The Hartree–Fock weight in pyruvic acid, from energy moments

Pyruvic acid, C₃H₄O₃, has the SMILES CC(=O)C(=O)O, whose order numbers its heavy atoms. The conformer taken has these (x, y, z) in Å and their images under x → −x: C1 (0, 0.50, 1.42), C2 (0, −0.57, 0.35), O3 (0, −1.76, 0.57), C4 (0, −0.03, −1.10), O5 (0, 1.15, −1.36), O6 (0, −1.02, −2.01), H on C1 (0.88, 1.14, 1.31), H on C1 (0, 0.03, 2.40), H on O6 (0, −0.58, −2.88). Ĥ is the Coulomb Hamiltonian of 34 electrons (12 more are frozen) in 18 orbitals: 7a′² 8a′² 9a′² 10a′² 11a′² 12a′² 13a′² 14a′² 1a″² 15a′² 16a′² 2a″² 17a′² 18a′² 3a″² 4a″² 19a′² of Hartree–Fock (RHF) in cc-pVDZ, and the lowest of the 11 virtual combinations closest to the STO-3G space. Its rounded integrals define a finite-basis problem, not the continuum one. Energies are in mEh, with totals counted from E(RHF) = −340.558 Eh. The Fock levels are 7a′ −1487 (40% on O6), 8a′ −1419 (63% on O3), 9a′ −1387 (42% on O5), 10a′ −1037 (39% on C1), 11a′ −926 (28% on C4), 12a′ −781 (32% on O6), 13a′ −725 (49% on O5), 14a′ −708 (46% on O3), 1a″ −657 (34% on O6), 15a′ −639 (39% on O3), 16a′ −622 (38% on O6), 2a″ −602 (35% on C1), 17a′ −566 (41% on C1), 18a′ −518 (56% on O5), 3a″ −516 (48% on O3), 4a″ −499 (53% on O5), 19a′ −430 (44% on O3) and 5a″ 148 (30% on C2). Percentages are uncertified weights of orbitals on atoms and, below, of vectors in excitations i → a of the RHF determinant (only the largest are listed).

ψ is the lowest of 106 ¹A′ states (in Cs), with energy E₀. Bound w = |⟨Φ|ψ⟩|², for the RHF determinant Φ, from its Lanczos coefficients a_k (diagonal) and b_k, which encode its energy moments, and a sharp floor under the second level. Bounds are rounded outwards. Widths are taken from the printed bounds; other table entries, intermediate steps and diagnostics use unrounded values.

As exceptions, (V/D)², the share of the variance and the share of the slack come from the printed numbers.

The second ¹A′ level (86% 4a″ → 5a″), rounded down, is β = 409. A verified Cholesky factorization of Ĥ − β plus a rank-one term proves that only ψ lies below it (this step needs the whole matrix, and is not timed below). So w is Φ's whole weight below 409. These are the heaviest excitations in ψ, each with the norm V and mean energy D of its part of ĤΦ, and the first-order weight (V/D)² (all uncertified):
excitation | coupling V | energy D | (V/D)² | weight in ψ
3a″² → 5a″² | 74 | 918 | 0.0065 | 0.0059
4a″² → 5a″² | 61 | 1018 | 0.0036 | 0.0030
2a″ 3a″ → 5a″² | 43 | 1093 | 0.0015 | 0.0019
1a″ 3a″ → 5a″² | 37 | 955 | 0.0015 | 0.0013
1a″² → 5a″² | 50 | 1201 | 0.0017 | 0.0012

Their V² make up 71% of the variance, b₁² = 144.63². With a₁ = 0, Cantelli's inequality gives w ≥ 409²/(409² + 144.63²) ≈ 0.888. Next, a₂ = 1356.34, so the Ritz values are 678.17 ∓ √(678.17² + 144.63²) = −15.25 and 1371.59. As E₀ is below the first, averaging (Ĥ − 1371.59)² in Φ gives w ≤ (144.63² + 1371.59²)/1386.84² ≈ 0.990 (Gauss). For the other side, the pivots of the Lanczos matrix minus β start from d₁ = −409, with d₂ = 1356.34 − 409 + 144.63²/409 = 998.5. Closing the chain with a* = β + b₂²/d₂ = 409 + 607.14²/998.5 = 778.2 makes β an eigenvalue, with the levels −22.8, 409 and 1748.3 (Gauss–Radau) and the lowest eigenvector (1, −0.1574, 0.1193). No spectrum with these moments has less weight below β (Chebyshev–Markov–Stieltjes), so w ≥ 1/(1 + 0.1574² + 0.1193²) ≈ 0.962.

Repeating this for 7 steps (0.3 ms to find a_k and b_k), the lowest levels also enclose E₀ (Lehmann, Ritz). The last column uses the uncertified w = 0.98302:
k | a_k | b_k | d_k | a* | E₀ ≥ | E₀ ≤ | w ≥ | w ≤ | width/(1 − w)
1 | 0 | 145 | −409 | 358 | −51.2 | 0 | 0.888 | 1 | 6.6
2 | 1356 | 607 | 998 | 778 | −22.8 | −15.2 | 0.962 | 0.990 | 1.6
3 | 2244 | 649 | 1465 | 696 | −18.13 | −17.27 | 0.9808 | 0.9850 | 0.25
4 | 1558 | 762 | 862 | 1083 | −17.79 | −17.59 | 0.9826 | 0.9839 | 0.077
5 | 1720 | 842 | 638 | 1520 | −17.748 | −17.692 | 0.98291 | 0.98334 | 0.025
6 | 2100 | 675 | 580 | 1194 | −17.739 | −17.727 | 0.98298 | 0.98309 | 0.0065
7 | 1904 | 643 | 710 | 991 | −17.7355 | −17.7334 | 0.983012 | 0.983036 | 0.0014

At k = 3, 53% of the slack is in the lower bound, whose spectrum puts 0.0071 at 409. The true second level has 0.00063, and the heaviest excited levels have 0.0044 at 1007 (23% 1a″ 3a″ → 5a″²), 0.0018 at 1016 (16% 15a′ 17a′ → 5a″²) and 0.0014 at 1213 (22% 1a″ 4a″ → 5a″²), uncertified. Lowering β to 196 or 68 would leave w ≥ 0.972 or 0.925. Knowing E₀ = −17.73 would give Eckart's w ≥ 409/426.73 ≈ 0.958, and Gordon's w ≤ 1/(1 + (17.73/144.63)²) ≈ 0.986, and then [0.9798, 0.9837] at k = 2, [0.98272, 0.98322] at k = 3 and [0.982970, 0.983061] at k = 4.

Varying C2–O3 (moving its two sides rigidly), with new orbitals each time:
C2–O3 | b₁ | a₂ | b₂ | β | w ≥ (Cantelli) | w at k = 2 | w later | heaviest excitation
1.10 Å | 141 | 1464 | 599 | 423 | 0.900 | [0.970, 0.991] | [0.9852, 0.9883] at k = 3 | 0.46% 4a″² → 5a″²
1.21 Å | 145 | 1356 | 607 | 409 | 0.888 | [0.962, 0.990] | [0.9808, 0.9850] at k = 3 | 0.59% 3a″² → 5a″²
1.40 Å | 156 | 1098 | 637 | 334 | 0.821 | [0.920, 0.981] | [0.9596, 0.9619] at k = 5 | 3.0% 4a″² → 5a″²
1.60 Å | 152 | 1009 | 623 | 231 | 0.698 | [0.867, 0.979] | [0.93529, 0.93617] at k = 6 | 4.5% 4a″² → 5a″²
1.90 Å | 102 | 1329 | 468 | 227 | 0.830 | [0.968, 0.995] | [0.9903, 0.9922] at k = 4 | 0.11% 3a″² → 5a″²

So w is lower at 1.60 Å than at any other value shown.